Finite-size gap criteria for a 5-state chain with a matrix-product ground state

On an infinite chain with the states |0⟩, |1⟩, |2⟩, |3⟩, |4⟩, Ω has amplitudes ⋯A(s₁)A(s₂)⋯, where
A(0) = [[0,1,0], [0,0,0], [−2,0,0]]
A(1) = [[2,0,0], [0,1,0], [0,0,1]]
A(2) = [[0,1,0], [0,0,1], [2,0,0]]
A(3) = [[0,0,1], [−2,0,0], [0,−1,0]]
A(4) = [[0,0,1], [0,0,0], [0,0,0]]
In H = Σhᵢ, each h projects 2 adjacent sites on the kernel of their density matrix in Ω. Bound the bulk gap Δ.

All bounds are rounded outwards (lower ones down, upper ones up). The percentage width comes from the printed bounds, as does the percentage after “at least”, which is rounded down.

The entries of A(s₁)A(s₂) give the 2-site states that occur in Ω:
(1,1): −2|03⟩ + 4|11⟩ − 2|23⟩ − 2|30⟩ + 2|32⟩ − 2|40⟩ + 2|42⟩
(1,2): |01⟩ + 2|10⟩ + 2|12⟩ + |21⟩ − |33⟩ − |43⟩
(1,3): |02⟩ + 2|13⟩ + 2|14⟩ + |22⟩ + |31⟩ + |41⟩
(2,1): −2|13⟩ − 2|20⟩ + 2|22⟩ − 4|31⟩
(2,2): |11⟩ − |23⟩ − 2|30⟩ − 2|32⟩
(2,3): |12⟩ + |21⟩ − 2|33⟩ − 2|34⟩
(3,1): −4|01⟩ − 2|10⟩ + 2|12⟩ + 4|21⟩ + 2|33⟩
(3,2): −2|00⟩ − 2|02⟩ − |13⟩ + 2|20⟩ + 2|22⟩ − |31⟩
(3,3): −2|03⟩ − 2|04⟩ + |11⟩ + 2|23⟩ + 2|24⟩ − |32⟩
They span 9 of 25 dimensions. Products of length 2 span all 3×3 matrices and 3 sites have exactly 9 zero-energy states. So on any longer stretch those differ only by their end indices, and Ω is the infinite chain's only one. The range of h is the orthogonal complement, spanned by these vectors:
|44⟩
|00⟩ − |02⟩ + |41⟩; |00⟩ − |02⟩ + |14⟩ − |41⟩; |00⟩ − |13⟩ + |22⟩ + |31⟩; |02⟩ + |13⟩ − |14⟩ + |20⟩ − |31⟩; |02⟩ − 2|13⟩ + 2|14⟩ + |20⟩ − |22⟩
|10⟩ − |12⟩ + |21⟩ + |43⟩; |12⟩ − |21⟩ + |33⟩ − |34⟩; |01⟩ − |12⟩ + |21⟩ + |33⟩ − |34⟩ − |43⟩; 2|01⟩ − 2|10⟩ + 2|12⟩ + |34⟩ + 2|43⟩
|04⟩ + |24⟩; |40⟩ + |42⟩; |03⟩ − |04⟩ − |40⟩; |03⟩ + |11⟩ + |23⟩ − |30⟩ + |32⟩ + |40⟩ − |42⟩; |04⟩ + |11⟩ + |23⟩ − |24⟩ + |30⟩ − |32⟩ − |40⟩; |11⟩ − |23⟩ + 2|30⟩ − |32⟩

H² is H plus anticommutators, and only those of overlapping terms can be negative. Projectors obey {h₁,h₂} ≥ −c(h₁ + h₂), where c² is the largest eigenvalue x < 1 of h₁h₂. Its distinct blocks with such an x above 0:
On the 40 states connected to |000⟩ h₁ and h₂ have ranks 25 and 25; x = 0.561
On the 42 states connected to |001⟩ h₁ and h₂ have ranks 27 and 27; x = 0.573
On the 42 states connected to |003⟩ h₁ and h₂ have ranks 27 and 27; x = 0.626
So c ≤ 0.792: H² ≥ (1 − 2c)H has coefficient −0.584 and fails.

Finite-size criteria. Let εₘ be the least nonzero level of m consecutive terms. Here ε₃ ≥ 0.1798, so for weights wⱼ the translates of (Σwⱼhⱼ)² sum to at least ε₃(Σwⱼ)²H/3, by Cauchy–Schwarz. That sum counts the products of terms n apart with weight qₙ = Σwⱼwⱼ₊ₙ. Compared with q₁H², it lacks only products of commuting terms, which are ≥ 0, and h² = h bounds its excess.
Knabe's flat weights: w = (1, 1, 1), q = (3, 2, 1), so 2H² + H ≥ (3²/3)·0.1798H, which is empty unless ε₃ > 1/3.
Gosset and Mozgunov's j(m + 1 − j): w = (3, 4, 3), q = (34, 24, 9), so 24H² + 10H ≥ (10²/3)·0.1798H, which is empty unless ε₃ > 3/10.

The transfer map E(X) = ΣA(s)XA(s)ᵀ is [[4,2,2], [4,1,1], [8,1,1]] on X₁₁,X₂₂,X₃₃ and [[2,1,−2], [2,1,2], [0,−1,2]] on X₁₂,X₂₃,X₃₁ (likewise transposed). From (x + 2)x(x − 8)(x³ − 5x² + 8x − 8)² = 0 its top eigenvalue is λ = 8, with left eigenvector L = diag(3, 1, 1) and right R = diag(4, 3, 5). The next in modulus is 3.31, so the correlation length is 1.13.

One site has density matrix [[25,0,−7,0,0], [0,56,0,0,0], [−7,0,30,0,0], [0,0,0,34,15], [0,0,0,15,15]]/160. A single mode Σₓe^(ikx)(Oₓ − ⟨O⟩)Ω is orthogonal to Ω, so Δ is at most its energy f/S, where f and S are the Fourier sums over all x of ⟨O₀†HOₓ⟩ and of the connected Cₓ = ⟨O₀†Oₓ⟩. Cₓ and S come from unrounded values. The 9 best distinct bounds from the |s⟩⟨t|, with k the best multiple of π/2 or π/3 for each O:
O | ⟨O⟩ | C₀, C₁, C₂ | f | k | S | Δ ≤
|0⟩⟨1| | 0 | 7/20, 5/128, 73/2560 | 0.3825 − 0.02394 cos k | 0 | 509/992 | 0.699
|1⟩⟨0| | 0 | 5/32, 5/128, 73/2560 | 0.16326 + 0.010432 cos k | 0 | 99/310 | 0.544
|1⟩⟨3| | 0 | 17/80, 13/256, 0.0188 | 0.2504 + 0.03785 cos k | 0 | 59/155 | 0.758
|1⟩⟨4| | 0 | 3/32, 3/128, 3/512 | 0.1097 + 0.02575 cos k | 0 | 153/992 | 0.879
|2⟩⟨0| | −7/160 | 0.154, −0.0113, 0.00473 | 0.1483 − 0.02214 cos k | π | 0.1895 | 0.900
|2⟩⟨1| | 0 | 7/20, 11/256, −29/10240 | 0.3395 − 0.04515 cos k | 0 | 0.4222 | 0.698
|2⟩⟨4| | 0 | 3/32, 0, 3/1024 | 0.09664 − 0.01828 cos k | 0 | 51/496 | 0.763
|3⟩⟨0| | 0 | 5/32, 3/80, 37/5120 | 0.146 + 0.0173 cos k | 0 | 41/160 | 0.638
|3⟩⟨1| | 0 | 7/20, 13/256, 0.0188 | 0.301 − 0.0585 cos k | 0 | 257/496 | 0.469
Optimizing a plane wave of one tensor B that replaces the A's on 1, 2, 3 sites (36, 180, 900 parameters, 4 s) gives Δ ≤ 0.142, 0.136, 0.135 at k = 0.

The lower bounds from each length follow, but no length makes a finite-size criterion positive. A semidefinite program also finds a γ for which H² − γH splits into positive m-term pieces and positive distant products, so Δ ≥ γ.
m | largest matrix | εₘ ≥ | unknowns in the program | γ | seconds
2 | 42 | 0.2087 | 47 | fails (≈ −0.18) | 0.04
3 | 209 | 0.1798 | 2264 | 0.122 | 5

So 0.122 ≤ Δ ≤ 0.135, a width of 9.6% of the upper bound. The level ε₃ exceeds Δ by at least 33%.